Diffusion coefficient of an exclusion process with longer or concerted jumps

Each site of an infinite chain is empty (0) or holds a particle (1). Strings of adjacent sites change at these rates:
0100 ⇌ 0010: 1 both ways
0101 ⇌ 0011: 1 both ways
1100 ⇌ 1010: 1 both ways
1101 ⇌ 1011: 4 both ways
1000 ⇌ 0001: 1/2 both ways
1010 ⇌ 0101: 1 both ways
In equilibrium the sites are independent, and 0, 1 have probabilities 1/3, 2/3. Particles are conserved, so there is no gap: if nothing else is conserved, hydrodynamics predicts that a wave of small wave number k relaxes at the rate Dk². Bound the Green–Kubo coefficient D.

Bounds are rounded outwards (lower ones down, upper ones up). Percentages come from the printed bounds, and the one after “at least” is rounded down.

The density is 2/3, and the particle number's variance per site is χ = 2/9. By the Varadhan–Spohn formula, Dχ is the infimum of ΣPc(d + δG)². The sum is over the forward moves, of probability P, rate c and particle displacement d, and δG is the change in any weighted count G of local patterns. G = 0 gives Dχ ≤ (2/81) + (4/81) + (4/81) + (8/81)(4) + (2/81)(1/2)(9) + (4/81)(4) = 67/81, so D ≤ 67/18.

Upper bounds. Let N count a pattern, with * for any site. Scaling one count optimally removes b²/A, where b = ΣPc·d·δG and A = ΣPc·δG². For G = N(1*11) − N(11*1), the flux Pc splits by (d, δG) as (1, −1): 320/6561, (1, 0): 266/729, (1, 1): 208/2187, (1, 2): 64/6561, (2, 0): 196/6561, (2, 1): 112/6561, (2, 2): 16/6561, (3, −2): 16/59049, (3, −1): 152/59049, (3, 0): 131/19683, (3, 1): 152/59049, (3, 2): 16/59049. The distinct gains from a pattern of up to 4 sites that contains no 0, alone or less its mirror image:
G | b | A | D ≤
N(1*11) | 40/729 | 1576/6561 | 3.666
N(1*11) − N(11*1) | 80/729 | 1424/6561 | 3.473

Lower bounds. Take other reversible rates a, of either sign, on the same moves, such that forward minus backward rates in a window equal h(window less its last site) − h(window less its first). Then ΣPa·δG = 0 for every G, and Cauchy–Schwarz gives Dχ ≥ (ΣPad)²/Σ(Pa²/c).
With each rule padded to 4 sites, take a = −2 for 0100→0010, 8 for 0101→0011, 8 for 1100→1010, 12 for 1101→1011, 7 for 1000→0001, 6 for 1010→0101. Then h = 7[**1] + 5[*1*] + 3[*11] + 7[1**] − 11[1*1] + 3[11*] + [111], where brackets test a pattern. So Dχ ≥ (82/27)²/(1148/81), and D ≥ 41/14.
With each rule padded to 6 sites, take a = 4 for 001000→000100, 1 for 001001→000101, 1 for 101000→100100, −2 for 101001→100101, 4 for 001010→000110, 6 for 001011→000111, 2 for 101010→100110, 4 for 101011→100111, 4 for 011000→010100, 2 for 011001→010101, 6 for 111000→110100, 4 for 111001→110101, 6 for 011010→010110, 8 for 011011→010111, 8 for 111010→110110, 10 for 111011→110111, 3 for 010000→000010, 4 for 010001→000011, 4 for 110000→100010, 5 for 110001→100011, 3 for 010100→001010, 4 for 010101→001011, 4 for 110100→101010, 5 for 110101→101011. Then h = 3[***1*] + [***11] + 7[**1**] − 3[**1*1] − 2[**11*] + 4[**111] + 3[*1***] + 3[*1**1] − 3[*1*1*] − 5[*1*11] − 2[*11**] + 4[*111*] − [1***1] + 3[1**1*] − 3[1*1**] + [1*1*1] + [11***] − 5[11*1*] + 4[111**]. So Dχ ≥ (2)²/(4120/729), and D ≥ 3.184.

Optimizing over all patterns, or all such rates, within a window:
sites | independent choices of a | D ≥ | D ≤ | seconds
2 | – | – | 3.723 | <0.01
3 | – | – | 3.723 | <0.01
4 | 4 | 2.928 | 3.473 | 0.01
5 | – | – | 3.432 | 0.09
6 | 8 | 3.189 | 3.423 | 0.1
7 | – | – | 3.419 | 0.5
8 | 24 | 3.355 | 3.418 | 2
10 | 86 | 3.399 | – | 2

So 3.399 ≤ D ≤ 3.418, a width of 0.56% of the upper bound. The uncorrelated estimate G = 0 is too high by at least 8.9%. With the same rates at other densities (a on 8 sites, G on 7):
density | bound from G = 0 | D ≥ | D ≤
2/11 | 4.707 | 4.593 | 4.608
2/5 | 4.060 | 3.706 | 3.760
6/7 | 3.786 | 3.663 | 3.685
18/19 | 3.905 | 3.883 | 3.887